Bounds from closed walks for the attractive Hubbard model on a chain with four-rings and four sites per cell at n = 1

Spin-½ electrons move on an infinite one-dimensional lattice with sites A, B, C and D in each cell. Each cell's bonds, with the far end's cell offset in brackets, are of five types:
  α: A–B, C–D(1), with t = 1
  β: A–D, with t = 1
  γ: B–C, with t = 1
  δ: A–D(1), with t = 1
  ζ: D–A(1), with t = 1.5
Coordination numbers are 4 for A and D, and 2 for B and C.

  H = −Σ_bonds t T_ij + Σ_sites U d_i,

with T_ij = Σ_σ (c†_iσ c_jσ + h.c.), n_i = n_i↑ + n_i↓ and d_i = n_i↑ n_i↓. Here U = −4. There is n = 1 electron per site, and e is the ground-state energy per site. What do closed walks prove about e and ⟨d⟩?

Bounds are rounded outwards (lower ones down, upper ones up). Gaps come from the printed bounds, as does the percentage after “at least”, which is rounded down.

The Langer–Mattis bound. The lattice is bipartite, with A and C on one side and B and D on the other, so averaging over particle–hole conjugation makes every ⟨n_iσ⟩ = ½. Then b_iσ = (2n_i,−σ − 1)c_iσ has {b, b†} = 1 and ⟨{c, b†}⟩ = 0, so c and b obey Pauli's principle as two orbitals would. Since d = (c†b + b†c)/4 + n_σ/2, H is quadratic in them apart from U/4 per site, and a level ε of the hopping matrix gives the block [[ε, −0.5], [−0.5, 0]] for each spin. Filling the negative levels gives
  e ≥ −1 − avg √(ε² + 1),
where avg is the mean over that matrix's spectrum. The Fermi sea in a staggered potential ±Δ, averaged over its sign, has ⟨d_i⟩ = ¼ + m_i², m_i being its staggered shift of ⟨n_i↑⟩. With |U|m² ≥ 2Δm − Δ²/|U|,
  e ≤ −1 + Δ²/4 − avg √(ε² + Δ²).

At wave number k the levels solve ε⁴ − (7.25 + 5 cos k + 3 cos 2k)ε² + 3.25 + 3 cos k = 0. Let w count the walks of j steps to each site, weighted by the product of their t. Then Σw², averaged over the start, is M_2j = avg ε^2j.
  From A (and likewise D), by j:
    1: 1.5 on D(−1); 1 on B, D, D(1). Σw² = 5.25.
    2: 5.25 on A; 2.5 on A(−1), A(1); 2 on C; 1.5 on A(−2), C(−2), A(2); 1 on C(−1). Σw² = 51.8125.
    3: 13.375 on D(−1); 12.5 on D; 12 on D(1); 7.25 on B; 5.25 on D(−2); 4 on D(2); 3.5 on B(−1); 3 on B(−2); 2.5 on B(1); 2.25 on D(−3); 1.5 on B(2), D(3). Σw² ≈ 612.33.
    4: 51.8125 on A; 37.25 on A(−1), A(1); 25 on A(−2), A(2); 19.25 on C; 16.375 on C(−2); 16 on C(−1); 7.5 on A(−3), A(3); 6.5 on C(1); 5.25 on C(−3); 3 on C(2); 2.25 on A(−4), C(−4), A(4). Σw² ≈ 7810.9.
  From B (and likewise C), by j:
    1: 1 on A, C. Σw² = 2.
    2: 2 on B, D(1); 1.5 on D(−1); 1 on D. Σw² = 11.25.
    3: 7.25 on A; 4 on C; 3.5 on A(1); 3 on A(2); 2.5 on A(−1); 1.5 on A(−2), C(−2); 1 on C(−1). Σw² = 101.5625.
    4: 19.25 on D(1); 16.375 on D(−1); 16 on D; 11.25 on B; 6.5 on D(2); 5.25 on D(−2); 3.5 on B(−1), B(1); 3 on B(−2), B(2), D(3); 2.25 on D(−3). Σw² ≈ 1147.6.
    5: 71.0625 on A; 53.25 on A(1); 43.75 on A(−1); 41.375 on A(2); 30.5 on C; 28 on A(−2); 19.5 on C(−1); 19.375 on C(−2); 12.75 on A(3); 10 on C(1); 7.5 on A(−3); 6 on C(2); 5.25 on C(−3); 4.5 on A(4); 2.25 on A(−4), C(−4). Σw² ≈ 14394.
Carried on to j = 6, this gives M_2 = (2 × 5.25 + 2 × 2)/4 = 3.625, M_4 = (2 × 51.8125 + 2 × 11.25)/4 = 31.53125, M_6 = 45689/128, M_8 ≈ 4479.3, M_10 ≈ 58980 and M_12 ≈ 796920. Numbers marked ≈ are rounded from exact fractions, which the later steps use.

In x = ε², the square root has negative even derivatives and positive odd ones. So Gauss's quadrature overestimates its mean, and Radau's, with an extra node at x = 0, underestimates it.
  One Gauss node, at M_2: e ≥ −1 − √(3.625 + 1) ≥ −3.1506.
  One Radau node, at M_4/M_2 = 1009/116 with weight M_2²/M_4 = 841/2018, and Δ = 1.6: −1 + 0.64 − (1177/2018) × 1.6 − (841/2018)√(1009/116 + 2.56) gives e ≤ −2.6915.
More nodes are zeros of the orthogonal polynomials P_(j+1) = εP_j − a_j P_(j−1), with a_j = 3.625, 1177/232, 13950/3103, ≈3.4302, ≈3.4682, ≈3.3675. An equation with ≈ has rounded coefficients, and the nodes solve the exact one. Each sum is of weight × square root, and its bound is certified from unrounded values.
  Gauss, to M_6: 428x² − 5647x + 6975 = 0 at 1.37938 and 11.81455; 0.78480 × 1.54252 + 0.21520 × 3.57974 ≈ 1.98093, so e ≥ −2.9810.
  Radau, to M_8, Δ = 1.44: x² − 16.624x + 46.133 ≈ 0 at 3.52071 and 13.10337; 0.37722 × 1.44000 + 0.47331 × 2.36523 + 0.14947 × 3.89576 ≈ 2.24498, so e ≤ −2.7265.
  Gauss, to M_10: x³ − 20.092x² + 91.892x − 56.52 ≈ 0 at 0.72621, 5.69143 and 13.67461; 0.60906 × 1.31385 + 0.27098 × 2.58678 + 0.11996 × 3.83075 ≈ 1.96072, so e ≥ −2.9608.
  Radau, to M_12, Δ = 1.42: x³ − 23.46x² + 147.87x − 211.87 ≈ 0 at 2.030000, 7.484175 and 13.945574; 0.276589 × 1.420000 + 0.451636 × 2.011567 + 0.167438 × 3.082300 + 0.104337 × 3.995244 ≈ 2.234198, so e ≤ −2.7300.
Walks of 16 steps give −2.9578 ≤ e ≤ −2.7307, and of 24 steps give −2.9571 ≤ e ≤ −2.7308, and of 32 steps give −2.9570 ≤ e ≤ −2.7308, in <0.1 s. By Radau's rule the lower formula is at most −2.9569.

Anderson's bound instead spreads one cell of H − μN over equivalent terms of an operator h on the sites A0 B0 C0 A1 D1 A2, numbered from 1, and takes its lowest level over all particle numbers. Sites are named by position, so B1 is site B of cell 1. The best weights, at μ = −2, round to
  h = −0.54 T_12 − 1.46 T_35 − T_45 − T_23 − T_15 − 1.5 T_56 + 0.15 d_1 + 0.04 d_4 − 7.51 d_5 − 0.68 d_6 − 3.61 d_2 − 4.39 d_3 − 0.07 n_1 − 0.02 n_4 + 3.75 n_5 + 0.34 n_6 + 1.8 n_2 + 2.2 n_3.
With 0, 1, 2, … electrons the lowest levels are about 0.00, −1.03, −3.18, −3.34, −3.934, −3.930, −3.929, −3.924, −3.920, −3.34, −3.17, −1.03, 0.00. The proved minimum gives e ≥ [−3.9345 − 2 × 4]/4 ≥ −2.9837. A separate certificate, not shown, has less rounded coefficients, and its own minimum over all particle numbers gives −2.9818.
Below, U varies, and the best bounds' gap is relative to U/2 minus the upper bound.
U | Langer–Mattis | cluster | upper bound | gap
−1 | −1.8643 | −1.9844 | −1.8223 | 3.2%
−2 | −2.1967 | −2.2866 | −2.0802 | 11%
−4 | −2.9570 | −2.9818 | −2.7308 | 31%
−8 | −4.6718 | −4.6229 | −4.4225 | 47%
−16 | −8.4065 | −8.3292 | −8.2222 | 48%
The cluster is better at U = −8 and −16. At large |U| the two formulas tend to U/2 − 7.25/|U| and U/2 − 3.625/|U|.

At U = −4, a matrix-product state of bond dimension 100 improves the upper bound to −2.8402, so at least 48% of the gap between the two 32-step bounds lies on the upper side. Thus −2.9570 ≤ e ≤ −2.8402. The lower bound comes from walks of 32 steps, by a separate certificate that is not shown. Since e is concave in U with slope ⟨d⟩, the chord to U = −1 gives ⟨d⟩ ≥ (−1.8643 + 2.8402)/3 ≥ 0.325, and that to U = −8 gives ⟨d⟩ ≤ (−2.8402 + 4.6229)/4 ≤ 0.446. Uncertified, the lower formula's slope is 0.402, and the best trial state has 0.379.